Sharing the kinetic energy among the terms of the potential 2r + 4r² + r⁶ in two dimensions

In the continuum in two dimensions, H = −∇² + V(r) (ħ = 1, mass ½), with V(r) = 2r + 4r² + r⁶. Bound the lowest level E for |m| = 1, |m| = 2 and |m| = 4 by splitting H into three one-term problems. Errors, in brackets, are relative to the kinetic energy.

Bounds are rounded outwards (lower ones down, upper ones up), and the scaled levels ε are rounded down. Errors come from the printed numbers.

Give each term a share x of T = −∇². The lowest level of a sum is at least the sum of the lowest levels, which by scaling are 2^(2/3) x^(1/3) ε for 2r, 2√x ε for 4r² and x^(3/4) ε for r⁶. Each ε is the level for coefficients of unit size. It depends on λ, where the centrifugal term is (λ² − ¼)/r². For r², ε = 2 + 2λ. Validated node counts bound ε from below in the other cases. The best shares make ⟨T⟩ equal in the pieces' own ground states. Next, λ²/r² can have its own shares y, so that a piece's kinetic part is proportional to x(−d²/dr² − 1/(4r²)) + yλ²/r², and its own λ is λ√(y/x). The best y make the pieces agree on ⟨1/r²⟩ too. Moments are uncertified, as is a piece's slack, which is its energy in the true state minus its lowest level. Errors are measured from the middle of the true level's interval.

For |m| = 1, λ = 1, and the true level has 11.0327 < E < 11.0328, ⟨T⟩ ≈ 5.95 and ⟨1/r²⟩ ≈ 2.83. With ε = 2.87209, 4 and 6.29849, equal shares give 3.161 + 4.619 + 2.763, or E ≥ 10.54 (8.3%), and ⟨T⟩ ≈ 3.16, 6.93 and 6.22. Shares 0.131, 0.459 and 0.41 give 2.3155 + 5.4200 + 3.2272, or E ≥ 10.962 (1.2%), with ⟨T⟩ ≈ 5.89, 5.90 and 5.90, and ⟨1/r²⟩ ≈ 3.13, 2.95 and 2.58. With both kinds of share:
term | x | y | own λ | ε | level | ⟨1/r²⟩ | share of slack
2r | 0.1 | 0.16 | 1.2649 | 3.13594 | 2.3106 | 2.84 | 24%
4r² | 0.42 | 0.496 | 1.0867 | 4.17343 | 5.4094 | 2.84 | 32%
r⁶ | 0.48 | 0.344 | 0.84656 | 5.67407 | 3.2721 | 2.84 | 44%
This sums to E ≥ 10.992 (0.68%), so y removes 42% of the error. The radial function r exp(−½(r/b)²) has ⟨H⟩ ≈ 2/b² + 2.65868b + 8b² + 24b⁶. At b = 0.576 that is 6.0282 + 1.5314 + 2.6542 + 0.8765, so E ≤ 11.091 (0.98%). The radial function r exp(−½(r/b)^2.3) has ⟨H⟩ ≈ 2.56709/b² + 2.37059b + 6.27956b² + 10.3021b⁶. At b = 0.656 that is 5.9653 + 1.5551 + 2.7023 + 0.8210, so E ≤ 11.044 (0.19%).

For |m| = 2, λ = 2, and the true level has 16.9237 < E < 16.9238, ⟨T⟩ ≈ 9.64 and ⟨1/r²⟩ ≈ 1.53. With ε = 3.8175, 6 and 10.8219, equal shares give 4.202 + 6.928 + 4.747, or E ≥ 15.87 (11%), and ⟨T⟩ ≈ 4.20, 10.4 and 10.7. Shares 0.0966, 0.391 and 0.5124 give 2.7805 + 7.5036 + 6.5541, or E ≥ 16.838 (0.89%), with ⟨T⟩ ≈ 9.59, 9.60 and 9.59, and ⟨1/r²⟩ ≈ 1.67, 1.60 and 1.45. With both kinds of share:
term | x | y | own λ | ε | level | ⟨1/r²⟩
2r | 0.067 | 0.114 | 2.6088 | 4.33904 | 2.7975 | 1.53
4r² | 0.33 | 0.427 | 2.2750 | 6.55005 | 7.5254 | 1.53
r⁶ | 0.603 | 0.459 | 1.7449 | 9.59709 | 6.5672 | 1.53
This sums to E ≥ 16.890 (0.35%), so y removes 61% of the error. The radial function r² exp(−½(r/b)^2.4) has ⟨H⟩ ≈ 4.34619/b² + 2.79016b + 8.35951b² + 18.0541b⁶. At b = 0.671 that is 9.6530 + 1.8722 + 3.7638 + 1.6478, so E ≤ 16.937 (0.14%).

For |m| = 4, λ = 4, and the true level has 30.0983 < E < 30.0984, ⟨T⟩ ≈ 18.4 and ⟨1/r²⟩ ≈ 0.881. With ε = 5.42902, 10 and 21.9019, equal shares give 5.98 + 11.55 + 9.61, or E ≥ 27.1 (16%), and ⟨T⟩ ≈ 5.98, 17.3 and 21.6. Shares 0.0619, 0.297 and 0.6411 give 3.4091 + 10.8995 + 15.6919, or E ≥ 30.000 (0.53%), with ⟨T⟩ ≈ 18.4, 18.3 and 18.4, and ⟨1/r²⟩ ≈ 0.942, 0.917 and 0.858. With both kinds of share:
term | x | y | own λ | ε | level | ⟨1/r²⟩
2r | 0.036 | 0.0702 | 5.5857 | 6.55111 | 3.43375 | 0.882
4r² | 0.22 | 0.322 | 4.8392 | 11.6784 | 10.95531 | 0.881
r⁶ | 0.744 | 0.6078 | 3.6154 | 19.582 | 15.68689 | 0.882
This sums to E ≥ 30.075 (0.13%), so y removes 76% of the error. The radial function r⁴ exp(−½(r/b)^2.5) has ⟨H⟩ ≈ 8.48388/b² + 3.3787b + 11.8919b² + 40.139b⁶. At b = 0.679 that is 18.4016 + 2.2941 + 5.4827 + 3.9336, so E ≤ 30.112 (0.074%).